Bounds on ground-state correlations in the Hubbard model on a two-dimensional net with hexagons, 8-rings and four sites per cell at n = 1

Spin-½ electrons move on an infinite two-dimensional lattice with sites A, B, C and D in each cell. Each cell's bonds, with the far end's cell offset in brackets, are of three types:
  α: A–B, A–D, B–C(1,1), C–D(1,1)
  β: A–C
  γ: C–A(0,1)
Coordination numbers are 4 for A and C, and 2 for B and D.

  H = −Σ_bonds t T_ij + Σ_sites (U/2) q_i²,

with T_ij = Σ_σ (c†_iσ c_jσ + h.c.) and q_i = n_i − 1. Here t = 1 and U = 16. There is n = 1 electron per site, and e is the ground-state energy per site. What can be proved about ⟨q(A00)²⟩ and ⟨S(A00)·S(C00)⟩, with S_i the spin at i, and about other local means, in any ground state averaged over the translations and point symmetries of H? Sites are named by position, so B10 is site B of cell (1,0).

Bounds and proved ranges are rounded outwards (lower ends down, upper ends up). Percentages and ratios come from the printed numbers.

Averaging also over spin rotations and the particle–hole symmetry changes none of the means bounded here. The state's expectation values (moments) have the given density, and obey four more kinds of constraint. Minimizing and maximizing a mean over all symmetric moments that do so is a semidefinite program, whose dual certifies the range.

Positivity: ⟨O†O⟩ ≥ 0 for every O on one bond, and for all linear combinations of the following. Operators are taken from windows: those of radius 0 to 2, counted in bonds, around the sites A00 B00 hold 2, 6 and 16 sites. The largest supplies c_i; b_i. That of radius 1 supplies S_i; {n_i, n_i²}; c_i c_i; c†_i c_j; c_i c_j; q_i c_j; S_i c_j; c†_i c_j c_j; S_i S_j; S_i c_l. Here a pair i, j is a bond; l is two bonds from i; b_iσ = (2n_i,−σ − 1)c_iσ. Adjoints and all spin components are included. Positivity is also imposed for all O on the sites A00 B00 C00, A00 B00 D00, A00 B00 C11, A00 C00 A01 and B00 C11 A12. These involve 763 moments and give e ≥ −0.2573.

Energy: a ground state lies below every trial state. Uncorrelated sites, filled at random so as to minimize just the on-site terms, have energy 0. A Hartree–Fock state in a doubled cell (local spins up to 0.49, hardly any net spin) gives e ≤ −0.1857. Separate strips holding 11/12 of the bonds, in matrix-product states of bond dimension 120, give e ≤ −0.2063. So the moments' energy is held below −0.2063.

Stationarity: ⟨[H, O]⟩ = 0 for every number-conserving O. A search among O of low degree gave 30 independent equations with no new moments, raising the bound to −0.2548. Of four simple examples, the three most violated without stationarity follow. We write P_ij = c†_i↑ c†_i↓ c_j↓ c_j↑ + h.c., X_ij = Σ_σ (c†_iσ c_jσ + h.c.)(n_i,−σ − ½), Y_ij = Σ_σ (c†_iσ c_jσ + h.c.)(n_i,−σ − n_j,−σ)², S_ij = ½ c†_i σ c_j + h.c. (σ being the Pauli matrices) and R_kij = c†_k↑ c†_k↓ (c_i↓ c_j↑ + c_j↓ c_i↑) + h.c.
O = Σ_σ (n_i,−σ − ½) c†_iσ c_jσ − h.c., with i = A01, j = C00, gives after merging equivalent terms
  −1 + 2⟨q(A00)²⟩ + ⟨X(A01,A00)⟩ − ⟨q(C00) q(A01)⟩ + 4⟨S(C00)·S(A01)⟩ + 2⟨P(C00,A01)⟩ + 8⟨Y(C00,A01)⟩ + 2⟨X(C00,B01)⟩ − ⟨q(A01) T(C00,B01)⟩ + 4⟨S(A01)·S(C00,B01)⟩ + 2⟨R(A01,C00,B01)⟩ − 0.5⟨q(A01) T(C00,C01)⟩ + 2⟨S(A01)·S(C00,C01)⟩ + ⟨R(A01,C00,C01)⟩ = 0.
Without stationarity, the moments found at the lowest and highest ⟨q(A00)²⟩ make it −1.25 and 1.36.
O = Σ_σ (n_i,−σ − ½) c†_iσ c_jσ − h.c., with i = C00, j = A00, gives after merging equivalent terms
  −1 + 2⟨q(A00)²⟩ − ⟨q(A00) q(C00)⟩ + 4⟨S(A00)·S(C00)⟩ + 2⟨P(A00,C00)⟩ + 8⟨Y(A00,C00)⟩ + 2⟨X(C00,B00)⟩ + ⟨X(A00,A01)⟩ − 0.5⟨q(C00) T(A00,A01)⟩ + 2⟨S(C00)·S(A00,A01)⟩ + ⟨R(C00,A00,A01)⟩ − ⟨q(C00) T(A00,D11)⟩ + 4⟨S(C00)·S(A00,D11)⟩ + 2⟨R(C00,A00,D11)⟩ = 0.
Without stationarity, the moments found at the lowest and highest ⟨q(A00)²⟩ make it −1.25 and 1.34.
O = Σ_σ (n_i,−σ − ½) c†_iσ c_jσ − h.c., with i = A01, j = B01, gives after merging equivalent terms
  −1 + 2⟨q(A01)²⟩ − ⟨q(A01) q(B01)⟩ + 4⟨S(A01)·S(B01)⟩ + 2⟨P(A01,B01)⟩ + 8⟨Y(A01,B01)⟩ + ⟨X(A01,C12)⟩ − 0.5⟨q(A01) T(B01,C01)⟩ + 2⟨S(A01)·S(B01,C01)⟩ + ⟨R(A01,B01,C01)⟩ − 0.5⟨q(A01) T(B01,D01)⟩ + 2⟨S(A01)·S(B01,D01)⟩ + ⟨R(A01,B01,D01)⟩ − 0.5⟨q(A01) T(C00,B01)⟩ + 2⟨S(A01)·S(C00,B01)⟩ + ⟨R(A01,C00,B01)⟩ = 0.
Without stationarity, the moments found at the lowest and highest ⟨q(A00)²⟩ make it −1.13 and 0.73.

Stability: the state is a ground state of H − μN for some chemical potential μ, so ⟨O†[H − μN, O]⟩ ≥ 0. This is imposed for linear combinations of one-site operators from the window of radius 1. Particle–hole symmetry allows μ = 0, so they may add or remove particles. For Hermitian O it is the sum rule ⟨[O, [H, O]]⟩ ≥ 0:
  O = q(A01) gives 2⟨T(A01,B01)⟩ + ⟨T(A01,C01)⟩ + ⟨T(C00,A01)⟩ ≥ 0.

The table has the proved ranges as constraints are added, and then as some are weakened again.
constraints | ⟨q(A00)²⟩ | ⟨S(A00)·S(C00)⟩ | seconds
single bonds and energy | 0.0013 to 0.3590 | −0.750 to 0.250 | 0.1
positivity and energy | 0.0126 to 0.0909 | −0.647 to 0.241 | 3
+ stationarity | 0.0253 to 0.0672 | −0.641 to 0.237 | 3
+ stability | 0.0253 to 0.0672 | −0.641 to 0.237 | 4
all four, with the mean-field ceiling −0.1857 | 0.0214 to 0.0738 | −0.687 to 0.240 | 3
no energy ceiling | 0.0000 to 0.0864 | −0.729 to 0.250 | 4
no energy ceiling and no stability | 0.0000 to 1.0000 | −0.732 to 0.250 | 3
For ⟨q(A00)²⟩, stationarity narrows the range by 46%. With no ceiling it is 2.1 times as wide, and there stability cuts 91% of the range. For ⟨S(A00)·S(C00)⟩, stationarity narrows the range by 1.1%. With no ceiling it is 1.1 times as wide.

With all constraints, the proved ranges are these, beside uncertified values.
mean | bonds apart | proved range | best trial state | mean field
⟨q(A00)²⟩ | 0 | 0.0253 to 0.0672 | 0.0306 | 0.0303
⟨q(B00)²⟩ | 0 | 0.012 to 0.038 | 0.019 | 0.015
⟨T(C00,A01)⟩ | 1 | −0.025 to 0.522 | 0.129 | 0.244
⟨T(A00,B00)⟩ | 1 | 0.203 to 0.435 | 0.305 | 0.246
⟨T(A00,C00)⟩ | 1 | −0.025 to 0.521 | 0.268 | 0.244
⟨S(A00)·S(C00)⟩ | 1 | −0.641 to 0.237 | −0.287 | −0.240
⟨S(A00)·S(B00)⟩ | 1 | −0.485 to −0.111 | −0.376 | −0.244
⟨S(C00)·S(B01)⟩ | 2 | −0.468 to 0.241 | 0.084 | 0.239
⟨q(A00) q(B00)⟩ | 1 | −0.018 to −0.003 | −0.009 | −0.008
⟨q(C00) q(A01)⟩ | 1 | −0.033 to 0.016 | −0.004 | −0.007
⟨q(C00) q(C01)⟩ | 2 | −0.048 to 0.045 | −0.00005 | −0.00003
⟨q(B00) q(C00)⟩ | 2 | −0.021 to 0.021 | −0.0001 | −0.00003
⟨P(A00,C00)⟩ | 1 | −0.013 to 0.030 | 0.008 | 0.007
⟨P(A00,B00)⟩ | 1 | 0.004 to 0.017 | 0.009 | 0.008

The sign of the spin correlation is antiferromagnetic for ⟨S(A00)·S(B00)⟩, and left open for ⟨S(A00)·S(C00)⟩ and ⟨S(C00)·S(B01)⟩. The ranges exclude none of the mean-field values. The energy itself is known to 24% of the 0.2063 gained over the uncorrelated sites: −0.2548 ≤ e ≤ −0.2063.